Error bounds on the dipole moment μ_z of fluoroacetylene

Fluoroacetylene, HCCF, is linear, in the order H–C–C′–F along z. It has C–H = 1.07 Å, C–C′ = 1.20 Å and C′–F = 1.28 Å. Ĥ is the Coulomb Hamiltonian of 16 electrons (6 more are frozen) in 11 orbitals: 4σ² 5σ² 6σ² 1π⁴ 7σ² 2π⁴ of Hartree–Fock (RHF) in cc-pVDZ, and the lowest 3 of the 5 virtual combinations closest to the STO-3G space. Its rounded integrals define a finite-basis problem, not the continuum one. Energies are in mEh, with totals counted from E(RHF) = −175.656 Eh. The Fock levels are 4σ −1706 (83% on F), 5σ −1050 (46% on C′), 6σ −857 (70% on F), 1π −755 (88% on F), 7σ −717 (54% on C), 2π −414 (52% on C), 3π 339 (49% on C′) and 8σ 393 (48% on C′). Percentages are uncertified weights of orbitals on atoms and, below, of vectors in excitations i → a of the RHF determinant (only the largest are listed).

ψ is the lowest of 2377 ¹A₁ states (in C₂v), and A is the dipole moment μ_z, Σqz over all charges q, about the centre of nuclear charge (in D). Operators are projected on these states. Enclose ⟨A⟩ in ψ from the means E, a and standard deviations σ, Δ of Ĥ, A in trial states φ: configuration interaction truncated by excitation rank. A sharp floor under the second level may be used. Bounds are rounded outwards. Widths are taken from the printed bounds; other table entries, intermediate steps and diagnostics use unrounded values.

As an exception, ratios quoted in the text come from the printed numbers. Bounds on sin θ and the margin after ± are rounded up, and the worst-case cos θ down.

The one-electron matrix of A has the rounded eigenvalues −7.02, −5.64 (×2), −3.84, 0.49 (×2), 0.67, 4.11, 6.26 (×2), 9.78, and the frozen electrons add 1.92. Filling the unrounded ones from either end with 8 pairs gives A₋ = −30.9 ≤ A ≤ A₊ = 50.4. Shell by shell, RHF gives 1.915 (frozen electrons) − 2×4.972 (4σ) + 2×2.938 (5σ) − 2×3.711 (6σ) − 4×5.047 (1π) + 2×8.161 (7σ) + 4×3.139 (2π) ≈ −0.88. The determinant's Δ² = 4×3.09² (2π → 3π) + 2×2.17² (7σ → 8σ) + 2×1.58² (6σ → 8σ) + 4×0.544² (1π → 3π) + 2×0.539² (5σ → 8σ) + … ≈ 7.40², and its σ² = 403² is 47% 2π² → 3π², 16% 5σ 2π → 3π 8σ and 6.9% 6σ 1π → 3π 8σ. The second ¹A₁ level (97% 2π → 3π), rounded down, is β = 292. A verified Cholesky factorization of Ĥ − β plus a rank-one term proves that only ψ lies below it (this step needs the whole matrix, and is not timed below).

Write ψ = φ cos θ + χ sin θ, with χ ⊥ φ. Any admixture of levels above β adds to the spread of φ's energy, so (Temple, Eckart) tan θ ≤ σ/(β − E), which for CISD is 129.7/(292 + 96.2): at worst, sin θ = 0.317 and cos θ = 0.9484. If B ⪰ 0 has mean b in φ, Cauchy–Schwarz gives ⟨B⟩ ≥ ⟨ψ|B|φ⟩²/b ≥ (b cos θ − Δ sin θ)²/b for a positive bracket (Weinhold). Here a = −0.83 and Δ = 6.184. For B = A + 30.9 the bracket is 30.07×0.9484 − 6.184×0.317 = 26.56, so ⟨A⟩ ≥ −30.9 + 26.56²/30.07 ≈ −7.5. For B = 50.4 − A the bracket is 51.23×0.9484 − 6.184×0.317 = 46.63, so ⟨A⟩ ≤ 50.4 − 46.63²/51.23 ≈ 8.0. Without Δ, the bound a ± (A₊ − A₋) sin θ = −0.83 ± 25.8 is 3.3 times as wide.

The same steps for each trial state, with the milliseconds taken to find it, give:
φ | dimension | ms | E | σ | a | Δ | sin θ ≤ | lower | upper
RHF | 1 | <0.1 | 0.0 | 403 | −0.88 | 7.40 | 0.810 | −26.5 | 39.1
CISD | 97 | 0.5 | −96.2 | 130 | −0.83 | 6.18 | 0.317 | −7.5 | 8.0
CISDT | 449 | 7 | −97.7 | 109 | −0.77 | 6.13 | 0.271 | −6.1 | 6.1
CISDTQ | 1281 | 150 | −102.4 | 20.7 | −0.79 | 6.00 | 0.0525 | −1.5 | 0.0
CISDTQ5 | 2049 | 580 | −102.5 | 11.6 | −0.78 | 5.99 | 0.0295 | −1.17 | −0.38

Every interval contains the RHF value, −0.883, so the direction of the correlation shift is not decided. ⟨A⟩ is negative, as CISDTQ5 is the first to prove, so that the F end is the negative one. The width at CISDTQ5 is 7.9 times 0.0995, the distance from RHF's −0.8828 to the uncertified true −0.7833.

Diagonalization (uncertified) gives E₀ = −102.49 and ⟨A⟩ = −0.783, and locates the slack. For some of the trial states, the table compares the bound on sin θ that an exact E₀ would allow with the true value, and then shows what the error χ is made of and how much it changes ⟨A⟩:
φ | E − E₀ | Eckart's √((E − E₀)/(β − E₀)) | true sin θ | χ | unsigned cosine of χ and (A − a)φ | linear term, sin 2θ ⟨χ, Aφ⟩ | ⟨A⟩ − a
CISD | 6.3 | 0.13 | 0.054 | 71% quadruples | 0.060 | 0.040 | 0.042
CISDT | 4.8 | 0.11 | 0.047 | 91% quadruples | 0.027 | −0.016 | −0.016
CISDTQ | 0.11 | 0.017 | 0.0055 | 69% 5-fold excitations | 0.050 | 0.0033 | 0.0034
CISDTQ5 | 0.033 | 0.0092 | 0.0029 | 98% 6-fold excitations | 0.0053 | −0.00018 | −0.00016

At CISDT, the bound on sin θ is 5.8 times the truth: it allows for an error only 394 above E₀, while the root-mean-square excitation is 2310. For CISDT, (A − a)φ is 87% singles and χ mainly quadruples, and taking the two as parallel overstates the linear term 37-fold.

With CISDTQ5's sin θ ≤ 0.0295, other observables are bounded too:
observable | range | RHF | a | Δ | lower | upper
C–C′ midpoint density, the density of all electrons halfway between those nuclei (in a₀⁻³) | [0.001, 0.395] | 0.3775 | 0.3756 | 0.0590 | 0.3717 | 0.3790
quadrupole moment Θ_zz, ½Σq(3z² − r²) over all charges q, about the centre of nuclear charge (in ea₀²) | [−21, 38.9] | 3.19 | 3.15 | 7.36 | 2.70 | 3.62

Varying C–C′, with new orbitals, CISDTQ5 gives:
C–C′ | β − E | σ | sin θ ≤ | range | a | Δ | lower | upper
1.00 Å | 533 | 7.87 | 0.0148 | [−30.1, 46] | −0.91 | 5.56 | −1.09 | −0.74
1.20 Å | 394 | 11.6 | 0.0295 | [−30.9, 50.4] | −0.78 | 5.99 | −1.17 | −0.38
1.40 Å | 303 | 19.7 | 0.0649 | [−31.9, 54.7] | −0.7 | 6.32 | −1.7 | 0.4
1.60 Å | 241 | 33.5 | 0.138 | [−33.4, 58.6] | −0.7 | 6.54 | −3.1 | 2.2
1.90 Å | 153 | 56.1 | 0.345 | [−37, 64] | −1 | 6.69 | −10 | 12